Choosing moments to bound the energy of a C₁₁H₁₁ cation with one pentagon in the Pariser–Parr–Pople model

The neutral parent is C₁₁H₁₁, with the SMILES [CH2]C(=C)C=C1C=CC=C1C=C. Its 11 carbons, numbered in that order, have one π orbital each, and the 11 bonds are 1–2–3, 4–5–…–11, 2–4 and 5–9. The Hamiltonian is H = −t Σ hᵢⱼ + U Σ nᵢ↑nᵢ↓ + Σ Vᵢⱼ(nᵢ − 1)(nⱼ − 1), where hᵢⱼ = Σσ (c†ᵢσ cⱼσ + h.c.) hops along a bond. Here t = 2.4 eV and U = 11.26 eV. The geometry is idealized as flat, with bonds of 1.4 Å, regular rings, radial bonds from the rings and 120° angles in the chains; 1–2–4–5, 2–4–5–9 and 5–9–10–11 are trans. The last sum has each pair of atoms once. At r Å apart, Vᵢⱼ is Ohno's form U/√(1 + (Ur/14.4)²) rounded to 0.01 eV, which at the shortest distances gives 7.59 eV at 1.40 Å, 5.54 eV at 2.265 Å and 5.25 eV at 2.425 Å.

E₀ is the lowest energy of this finite lattice model with 10 π electrons. Which of nine families of constraints raise a lower bound on it most?

Bounds are rounded outwards (lower ones down, upper ones up), and in the table of candidates, shares between 1.5% and 2% are rounded down. Unless stated otherwise, gaps and percentages come from the printed numbers.

The Hückel levels are −5.498, −4.193, −3.052, −2.084, −1.054, 0, 0.436, 2.293, 3.731, 4.271 and 5.150 eV, so 10 free electrons close a shell below a gap of 1.054 eV, at a total of −31.76 eV. With the interaction, the best determinant found, which breaks spin symmetry with |n↑ − n↓| up to 0.68, gives E₀ ≤ −23.283 eV, and a Lanczos vector of spin 0 over 213,444 determinants gives E₀ ≤ −24.413 eV. Their difference, 1.130 eV, serves as the correlation energy.

A ground state makes the matrix ⟨A†B⟩ positive semidefinite for A, B in any list of operators, and has ⟨A†(Σnᵢ − 10)⟩ = 0, so the least ⟨H⟩ under these conditions is a lower bound. The first list has 1, cᵢσ, nᵢ, nᵢ↑nᵢ↓, cᵢ↑cᵢ↓, the spins Sᵢ and their adjoints. Averaging over spin rotations leaves 407 unknown moments, and the bound is −32.560 eV. No state has the optimal moments found. They make atom 5 empty, single and double with probabilities p₀ = 0.051, p₁ = 0.949 and p₂ = 0.000, for which Cauchy–Schwarz limits √(⟨h₄₅⟩² + ⟨h₅₆⟩² + ⟨h₅₉⟩²) to √(8p₁)(√p₀ + √p₂) = 0.62, yet they have √(1.500² + 0.911² + 0.720²) = 1.90.

At atom 2 the equations of motion are
  [c₂↑, H] = −2.4c₁↑ − 2.4c₃↑ − 2.4c₄↑ + 11.26n₂↓c₂↑ + φc₂↑,
  [n₂↓c₂↑, H] = 11.26n₂↓c₂↑ + φn₂↓c₂↑ − 2.4(n₂↓c₁↑ − S⁻₂c₁↓ + c†₁↓c₂↑c₂↓) − 2.4(n₂↓c₃↑ − S⁻₂c₃↓ + c†₃↓c₂↑c₂↓) − 2.4(n₂↓c₄↑ − S⁻₂c₄↓ + c†₄↓c₂↑c₂↓),
where φ = 7.59(n₁ − 1) + 7.59(n₃ − 1) + 7.59(n₄ − 1) + 5.25(n₅ − 1) + … is the potential of the other atoms.
They suggest some of these nine candidates, each taken together with adjoints, spin-rotated images and i ↔ j:
- Hubbard operators: nᵢ↓cᵢ↑ on the 11 atoms
- bond hops: c†ᵢσ cⱼσ′ on the 11 bonds
- spin-dressed electrons: Sᶻᵢcⱼ↑ + S⁻ᵢcⱼ↓ on the 11 bonds
- charge-dressed electrons: nᵢcⱼ↑ on the 11 bonds
- spin-3/2 operators: S⁺ᵢcⱼ↓ on the 11 bonds
- electron triples: cᵢ↑cᵢ↓cⱼ↑ on the 11 bonds
- distant charge dressings: nᵢcₖ↑ on the 14 pairs i, k two bonds apart
- distant pair dressings: c†ₖ↓cᵢ↑cᵢ↓ on the 14 pairs i, k two bonds apart
- three-site density matrices: ρ ⪰ 0 on the 14 connected triples

Each round tries every candidate left. The table gives the share of the remaining gap that it closes, and the best is kept. A row ends when its family is kept. We stop after four rounds. Figures for sets whose bounds aren't printed use unrounded values.

candidate | round 1 | round 2 | round 3 | round 4
Hubbard operators | 40% | 15% | 12% | 10%
bond hops | 63%
spin-dressed electrons | 0% | 22%
charge-dressed electrons | 24% | 7% | 8% | 11%
spin-3/2 operators | 0% | 0.2% | 0.3% | 1%
electron triples | <0.1% | 6% | 4% | 1.6%
distant charge dressings | 1.9% | 1% | 4% | 6%
distant pair dressings | 1% | 0% | 0.1% | 3%
three-site density matrices | 50% | 21% | 37%

round | added | moments | largest block | seconds for the kept set | E₀ ≥ | gap/correlation energy
1 | bond hops | 932 | 44 | 1.9 | −27.463 | 270%
2 | spin-dressed electrons | 1305 | 44 | 3.5 | −26.789 | 210%
3 | three-site density matrices | 2117 | 44 | 14 | −25.913 | 133%
4 | charge-dressed electrons | 2751 | 55 | 26 | −25.748 | 118%

The spin-dressed electrons work together with the bond hops: they raise the bound by under 0.001 eV in round 1, but by 0.674 eV in round 2. Once the bond hops are in, the gain from three-site density matrices falls from 4.078 eV to 0.629 eV. Leaving one family out of the final set multiplies its gap by 1.90 (bond hops), 1.67 (spin-dressed electrons), 1.63 (three-site density matrices) and 1.12 (charge-dressed electrons).

Here are some uncertified moments of the optima found, beside the trial state's. Some spin correlations are left out.

moment | round 1 | round 2 | round 4 | trial state
⟨n₁⟩ | 0.801 | 0.800 | 0.804 | 0.884
⟨n₂⟩ | 1.003 | 0.992 | 1.009 | 1.043
⟨n₃⟩ | 0.831 | 0.829 | 0.843 | 0.918
⟨n₄⟩ | 0.859 | 0.857 | 0.832 | 0.719
⟨n₅⟩ | 1.000 | 1.005 | 1.017 | 1.095
⟨n₆⟩ | 0.935 | 0.945 | 0.928 | 0.822
⟨n₇⟩ | 0.919 | 0.913 | 0.917 | 0.969
⟨n₁↑n₁↓⟩ | 0.037 | 0.037 | 0.042 | 0.062
⟨n₂↑n₂↓⟩ | 0.192 | 0.219 | 0.225 | 0.235
⟨n₃↑n₃↓⟩ | 0.044 | 0.044 | 0.052 | 0.074
⟨n₄↑n₄↓⟩ | 0.090 | 0.105 | 0.107 | 0.090
⟨n₅↑n₅↓⟩ | 0.176 | 0.202 | 0.204 | 0.272
⟨n₆↑n₆↓⟩ | 0.112 | 0.138 | 0.133 | 0.101
⟨n₇↑n₇↓⟩ | 0.111 | 0.134 | 0.141 | 0.190
⟨h₁₂⟩ | 1.263 | 1.238 | 1.166 | 1.177
⟨h₂₃⟩ | 1.248 | 1.213 | 1.145 | 1.162
⟨h₂₄⟩ | 0.912 | 0.887 | 1.005 | 0.876
⟨h₄₅⟩ | 1.308 | 1.321 | 1.275 | 1.352
⟨h₅₆⟩ | 1.037 | 0.987 | 0.974 | 0.901
⟨h₅₉⟩ | 0.928 | 0.884 | 0.839 | 0.794
⟨h₆₇⟩ | 1.246 | 1.254 | 1.212 | 1.181
⟨S₁·S₂⟩ | – | −0.210 | −0.194 | −0.221
⟨S₂·S₃⟩ | – | −0.206 | −0.193 | −0.217
⟨S₂·S₄⟩ | – | −0.103 | −0.131 | −0.093
⟨S₄·S₅⟩ | – | −0.241 | −0.242 | −0.225
⟨S₅·S₆⟩ | – | −0.124 | −0.142 | −0.092
⟨S₅·S₉⟩ | – | −0.090 | −0.091 | −0.069

With the multipliers checked in interval arithmetic, the families kept give −25.748 ≤ E₀ ≤ −24.413 eV. For the plain Hubbard model on the same graph, in units of t, here is the bracket with the first list and Hubbard operators, and the share of it that one more family closes.

model | Hubbard, U = 1t | Hubbard, U = 2t | Hubbard, U = 4t
E₀ ≤ | −11.009 | −9.323 | −7.181
E₀ ≥ | −11.307 | −10.113 | −8.532
bond hops | 8% | 6% | 5%
spin-dressed electrons | 63% | 53% | 51%
charge-dressed electrons | 20% | 13% | 12%
spin-3/2 operators | 0% | 0% | 0%
electron triples | 0% | 0% | 0%
distant charge dressings | 18% | 12% | 8%
distant pair dressings | 16% | 9% | 5%
three-site density matrices | 35% | 36% | 43%